An undecomino in the magnetic field B = 2

■ · · ·
■ ■ ■ ·
■ ■ ■ ■
■ ■ ■ ·

These unit squares have the origin at the picture's lower left corner. Bound the lowest eigenvalue λ₁ of the continuum (−i∇ − A)², with curl A = B and hard walls.

Bounds, including that on |A|, are rounded outwards (lower ones down, upper ones up). Percentages come from the printed bounds.

The flux is 2×11/2π = 3.50 quanta. Take A = B(−0.5y + 1, 0.5x − 0.8).

hull corner | A/B | squared
(0, 4) | (−1, −0.8) | 1.64
(0, 0) | (1, −0.8) | 1.64
(3, 0) | (1, 0.7) | 1.49
(4, 1) | (0.5, 1.2) | 1.69
(4, 2) | (0, 1.2) | 1.44
(3, 3) | (−0.5, 0.7) | 0.74
(1, 4) | (−1, −0.3) | 1.09

So |A| ≤ 1.3B, and by the triangle inequality no √λₙ moves faster than 1.3 per unit of B. If the bound so carried for level n exceeds Ritz value n − 1, Lehmann–Goerisch restores tight lower bounds below n. Each step thus spends at least one level. At B = 0, where Lehmann–Goerisch starts the chain from Liu's bound on a higher level, 2.0906 ≤ λ₁ ≤ 2.0908. Each row carries one bound to the next field, checks it against the Ritz value below it, and encloses λ₁ there.

at the old B | new B | carried bound | Ritz | λ₁
λ₂₈ ≥ 41.27 | 0.02 | (√41.27 − 0.026)² ≥ 40.93 | λ₂₇ ≤ 39.71 | 2.090 to 2.091
λ₂₇ ≥ 39.38 | 0.04 | (√39.38 − 0.026)² ≥ 39.05 | λ₂₆ ≤ 38.42 | 2.090 to 2.091
λ₂₅ ≥ 37.48 | 0.16 | (√37.48 − 0.156)² ≥ 35.59 | λ₂₄ ≤ 35.07 | 2.094 to 2.095
λ₂₄ ≥ 34.72 | 0.2 | (√34.72 − 0.052)² ≥ 34.10 | λ₂₃ ≤ 33.46 | 2.096 to 2.097
λ₂₂ ≥ 32.68 | 0.26 | (√32.68 − 0.078)² ≥ 31.79 | λ₂₁ ≤ 31.11 | 2.100 to 2.101
λ₂₁ ≥ 30.83 | 0.28 | (√30.83 − 0.026)² ≥ 30.54 | λ₂₀ ≤ 30.10 | 2.102 to 2.103
λ₂₀ ≥ 29.84 | 0.36 | (√29.84 − 0.104)² ≥ 28.71 | λ₁₉ ≤ 28.30 | 2.110 to 2.111
λ₁₈ ≥ 27.45 | 0.44 | (√27.45 − 0.104)² ≥ 26.37 | λ₁₇ ≤ 26.15 | 2.119 to 2.120
λ₁₇ ≥ 25.89 | 0.52 | (√25.89 − 0.104)² ≥ 24.84 | λ₁₆ ≤ 24.63 | 2.131 to 2.132
λ₁₆ ≥ 24.47 | 0.64 | (√24.47 − 0.156)² ≥ 22.95 | λ₁₅ ≤ 22.62 | 2.152 to 2.153
λ₁₅ ≥ 22.52 | 0.72 | (√22.52 − 0.104)² ≥ 21.54 | λ₁₄ ≤ 21.40 | 2.168 to 2.169
λ₁₄ ≥ 21.30 | 0.88 | (√21.30 − 0.208)² ≥ 19.42 | λ₁₃ ≤ 19.35 | 2.206 to 2.207
λ₁₂ ≥ 19.13 | 0.96 | (√19.13 − 0.104)² ≥ 18.23 | λ₁₁ ≤ 18.01 | 2.227 to 2.229
λ₁₁ ≥ 17.97 | 1.12 | (√17.97 − 0.208)² ≥ 16.24 | λ₁₀ ≤ 16.09 | 2.276 to 2.278
λ₁₀ ≥ 16.06 | 1.24 | (√16.06 − 0.156)² ≥ 14.83 | λ₉ ≤ 14.67 | 2.318 to 2.319
λ₉ ≥ 14.61 | 1.34 | (√14.61 − 0.13)² ≥ 13.63 | λ₈ ≤ 13.51 | 2.355 to 2.356
λ₈ ≥ 13.46 | 1.46 | (√13.46 − 0.156)² ≥ 12.33 | λ₇ ≤ 12.13 | 2.404 to 2.405
λ₇ ≥ 12.07 | 1.56 | (√12.07 − 0.13)² ≥ 11.18 | λ₆ ≤ 11.05 | 2.447 to 2.448
λ₆ ≥ 11.01 | 1.72 | (√11.01 − 0.208)² ≥ 9.672 | λ₅ ≤ 9.566 | 2.522 to 2.523
λ₅ ≥ 9.470 | 1.92 | (√9.470 − 0.26)² ≥ 7.937 | λ₄ ≤ 7.805 | 2.624 to 2.625
λ₄ ≥ 7.793 | 2 | (√7.793 − 0.104)² ≥ 7.223 | λ₃ ≤ 6.377 | 2.66759 to 2.66773

After 21 steps with 1381 quintic functions (6.3 s), 2.66759 ≤ λ₁ ≤ 2.66773, a width of 0.024% of the magnetic shift, which is about 2.66773 − 2.0906 = 0.57713. Also 4.160 ≤ λ₂ ≤ 4.161 and 6.371 ≤ λ₃ ≤ 6.377. The Landau bound λ₁ ≥ B reaches 75% of λ₁, and the diamagnetic bound, which is the field-free 2.0906, reaches 78%. Uncertified, the field-free state has the position covariance C ≈ [0.329, −0.008; −0.008, 0.295], so its shift B² det C/tr C ≈ 0.622 in the best linear gauge is 1.08 times the true one.